Replacing the long-range repulsion in a 12-dot piece of the triangular lattice by a short-range lower bound

The dots, with one orbital each, lie on a triangular grid:

   1
 2   3
   4   5   6   7
 8       9  10
  11  12

The 18 nearest-neighbour bonds are 1–2–…–7, 9–10, 11–12, 1–3, 2–4, 3–5, 4–8, 5–9, 6–9, 6–10, 7–10, 8–11 and 9–12. The Hamiltonian is H = −t Σ hᵢⱼ + U Σ nᵢ↑nᵢ↓ + Σ Vᵢⱼnᵢnⱼ, where hᵢⱼ = Σσ (c†ᵢσ cⱼσ + h.c.) hops along a bond. Here t = 1 and U = 20, so energies are in units of t. The last sum has each pair of dots once. At r spacings apart, Vᵢⱼ is 6/r rounded to 0.01.

E₀ is the lowest energy of this finite extended Hubbard model with three electrons. How much of the repulsion can a short-range model keep, while staying below it as an operator?

Bounds are rounded outwards (lower ones down, upper ones up), and the uniform repulsion W is rounded down. Errors come from the printed numbers.

Up to one-body terms the repulsion is ½Σᵢⱼ Vᵢⱼnᵢnⱼ, with Vᵢᵢ = U. Some of its rows are:
dot 1: 20.00, 6.00, 6.00, 3.46, 3.00, 2.27, 1.73, 2.27, 2.00, 1.66, 1.73, 1.66
dot 2: 6.00, 20.00, 6.00, 6.00, 3.46, 2.27, 1.66, 3.46, 2.27, 1.73, 2.27, 2.00
dot 3: 6.00, 6.00, 20.00, 6.00, 6.00, 3.46, 2.27, 3.00, 3.00, 2.27, 2.27, 2.27
dot 4: 3.46, 6.00, 6.00, 20.00, 6.00, 3.00, 2.00, 6.00, 3.46, 2.27, 3.46, 3.00
dot 5: 3.00, 3.46, 6.00, 6.00, 20.00, 6.00, 3.00, 3.46, 6.00, 3.46, 3.00, 3.46
dot 8: 2.27, 3.46, 3.00, 6.00, 3.46, 2.27, 1.66, 20.00, 3.00, 2.00, 6.00, 3.46

Put xᵢ = nᵢ − ρᵢ, with ρ = (0.35, 0.31, 0.24, 0.1, 0.05, 0.24, 0.35, 0.2, 0.1, 0.31, 0.55, 0.2) rounded from the symmetry-averaged density of H's numerical ground state, so that Σxᵢ = 0; all eigenvalues below are on such neutral vectors. If V − W is positive semidefinite on them, dropping ½x·(V − W)x can only lower the energy. This is Onsager's argument, and it leaves the repulsion W and a one-body potential. The simpler model's ground state, tried in the full H, also gives an upper bound. A uniform on-site W can be as large as V's least eigenvalue, 11.595, whose charge pattern is (0.06, −0.23, 0.13, 0.43, −0.52, 0.13, 0.06, −0.27, 0.43, −0.23, 0.26, −0.27). With W = 11.59, the dropped term's mean in H's numerical ground state is spread over V's eigenvectors as follows.

eigenvalue v | ⟨x²⟩ along it | ½(v − 11.59)⟨x²⟩
11.595 | 0.1567 | 0.0004
12.121 | 0.1937 | 0.051
12.273 | 0.2217 | 0.076
13.141 | 0.3297 | 0.256
13.573 | 0.2795 | 0.277
14.321 | 0.2757 | 0.376
15.056 | 0.2330 | 0.404
17.834 | 0.1595 | 0.498
18.708 | 0.1357 | 0.483
24.181 | 0.0341 | 0.215
28.311 | 0.0236 | 0.197

A small semidefinite program then chooses, for each of three ranges, a W that is positive semidefinite on neutral vectors and makes that mean nearly least, and V − W ⪰ 0 is checked exactly after rounding. The table has one entry of each symmetry class where some W isn't 0.

dot or pair | V | W on-site | W up to one bond | W up to two bonds
1 | 20.00 | 13.02 | 17.29 | 17.40
2 | 20.00 | 13.78 | 16.07 | 16.91
3 | 20.00 | 12.99 | 15.66 | 16.80
4 | 20.00 | 8.99 | 14.10 | 16.22
5 | 20.00 | 9.43 | 15.75 | 16.19
8 | 20.00 | 12.45 | 15.37 | 16.50
11 | 20.00 | 12.51 | 16.54 | 16.67
1–2 | 6.00 | 0 | 3.10 | 3.27
1–3 | 6.00 | 0 | 2.83 | 3.14
2–3 | 6.00 | 0 | 2.43 | 2.99
2–4 | 6.00 | 0 | 1.49 | 2.78
3–4 | 6.00 | 0 | 1.56 | 2.86
3–5 | 6.00 | 0 | 2.13 | 2.64
4–5 | 6.00 | 0 | 1.85 | 2.53
4–8 | 6.00 | 0 | 1.66 | 2.46
8–11 | 6.00 | 0 | 2.43 | 2.75
1–4 | 3.46 | 0 | 0 | 0.70
1–5 | 3.00 | 0 | 0 | 0.09
2–5 | 3.46 | 0 | 0 | 0.37
2–8 | 3.46 | 0 | 0 | 0.69
3–6 | 3.46 | 0 | 0 | 0.68
3–8 | 3.00 | 0 | 0 | 0.31
3–9 | 3.00 | 0 | 0 | 0.39
4–9 | 3.46 | 0 | 0 | 0.37
4–11 | 3.46 | 0 | 0 | 0.22
5–8 | 3.46 | 0 | 0 | 0.31
8–12 | 3.46 | 0 | 0 | 0.41

Each interacting model's energy is certified by Cholesky factorization in every spin sector, in about 0.06 s. The best determinant found, with Sᶻ = 3/2, gives 0.1962, which is 0.0676 above the last row's upper bound. Errors are measured from that bound, as shares of this correlation energy.

W | largest eigenvalue of V − W | dropped term's mean in H's state | Σ⟨nᵢ↑nᵢ↓⟩ in the simpler model | E₀ ≥ | E₀ ≤ | lower bound's error
none (Hartree) | 28.31 | 14.672 | 0.32 | −20.8833 | 9.2493 | 31083%
uniform on-site | 16.72 | 2.833 | 0.02 | −3.6962 | 1.7795 | 5658%
on-site | 16.03 | 1.813 | 0.03 | −3.4628 | 2.6115 | 5313%
up to one bond | 7.05 | 0.536 | 0.002 | −0.4542 | 0.1889 | 862%
up to two bonds | 3.73 | 0.188 | 0.001 | −0.0699 | 0.1407 | 294%
all of V | 0.00 | 0.000 | 0.0008 | 0.1285 | 0.1286 | –

A lower bound loses the dropped mean plus whatever the simpler model gains by relaxing: in the row “on-site”, 1.813 + 1.7784 = 3.5914. Cutting V off in the fluctuations x, while keeping the one-body potential, isn't safe. Taking U alone or U and the bonds' Vᵢⱼ as W leaves least eigenvalues of −8.41 and −8.41 in V − W, and gives energies of about 5.527 and 0.470, both above E₀.